Stability against breakup of t K⁺ p̄ K⁻

Four point charges move in continuous three-dimensional space, with H = Σ pᵢ²/2mᵢ + Σᵢ<ⱼ qᵢqⱼ/rᵢⱼ and ħ = 1. Particles 1 to 4 are t, p̄, K⁺, K⁻, with charges +1, −1, +1, −1 and masses 26.58, 8.88, 4.672, 4.672 in muon masses, so that energies are in muonic hartree. Only Coulomb forces act, and nothing decays. E is the bottom of the spectrum, at zero total momentum. Labels such as 12 name groups of particles. Is there a bound state, and by how much?

All bounds are rounded outwards (lower ones down, upper ones up). Percentages come from the printed numbers and, except the first trial function's, are rounded down.

By the HVZ theorem the continuum starts at the lowest breakup into two fragments. A trial energy proves binding only against lower bounds on those. A fragment with no attraction counts as 0, and a pair with attraction −g/r and ν = 1/mᵢ + 1/mⱼ has −g²/(2ν). Triples are bounded below by a verified local energy (Barta) or by their pairs. Upper bounds come from Gaussians or from their own breakups. Rounded outwards:
12 (t p̄): g = 1, ν = 1/26.58 + 1/8.88, energy [−3.32813, −3.32812]
14 (t K⁻): g = 1, ν = 1/26.58 + 1/4.672, energy [−1.98679, −1.98678]
23 (p̄ K⁺): g = 1, ν = 1/8.88 + 1/4.672, energy [−1.53068, −1.53067]
34 (K⁺ K⁻): g = 1, ν = 1/4.672 + 1/4.672, energy −1.168
123 (t p̄ K⁺): [−3.33360, −3.32812], not shown to be below its pair 12
124 (t p̄ K⁻): [−3.33364, −3.32812], not shown to be below its pair 12
134 (t K⁺ K⁻): [−1.99054, −1.98678], not shown to be below its pair 14
234 (p̄ K⁺ K⁻): [−1.53458, −1.53067], not shown to be below its pair 23

The breakups are:
fragments | their charges | energy
12 + 34 | 0, 0 | [−4.49613, −4.49612]
14 + 23 | 0, 0 | [−3.51747, −3.51745]
124 + 3 | −1, +1 | [−3.33364, −3.32812]
123 + 4 | +1, −1 | [−3.33360, −3.32812]
134 + 2 | +1, −1 | [−1.99054, −1.98678]
234 + 1 | −1, +1 | [−1.53458, −1.53067]
13 + 24 | +2, −2 | 0
The lowest is 12 + 34.

A first trial function is exp(−Σ aᵢⱼrᵢⱼ²), with a₁₂ = 13, a₁₄ = 0.030, a₂₃ = 0.018, a₃₄ = 1.5 and the rest zero. Its kinetic energy is (3/2)Σaν ≈ (3/2)(13 × 0.1502 + 0.030 × 0.2517 + 0.018 × 0.3267 + 1.5 × 0.4281) ≈ 3.91. Each ⟨1/r⟩ is √(8/(πΩ)), where Ω is the pair's resistance in a network of conductances aᵢⱼ: Ω₁₂ = 0.07686, Ω₁₃ = 21.10, Ω₁₄ = 20.94, Ω₂₃ = 21.12, Ω₂₄ = 20.96, Ω₃₄ = 0.6617. The potential energy is −5.756 + 0.3474 − 0.3487 − 0.3472 + 0.3486 − 1.962 ≈ −7.72. The total, about −3.81, is 15% short of −4.49613.

Sums of such Gaussians, with every aᵢⱼ locally optimized as a random search adds terms, under a growing cap on their widths, give in ball arithmetic the upper bounds U. Margins are relative, and rounded down.
Gaussians | U | margin below −4.49613 | seconds
1 | −3.802 | −15.5% | 0.08
3 | −4.345 | −3.37% | 0.3
8 | −4.477 | −0.426% | 0.6
20 | −4.49255 | −0.0797% | 1.4
60 | −4.49558 | −0.0123% | 3.6
200 | −4.49586 | −0.00601% | 12
With one Gaussian, this search didn't improve on the function above.

The best U stays 2.6×10⁻⁴ above the fragments' upper bound, with ⟨r₂₄⟩ = 24 in the last trial state. So no binding is found, though these bounds don't exclude it. A separate splitting of H into triples gives E ≥ −4.809, so the binding energy is at most 0.313.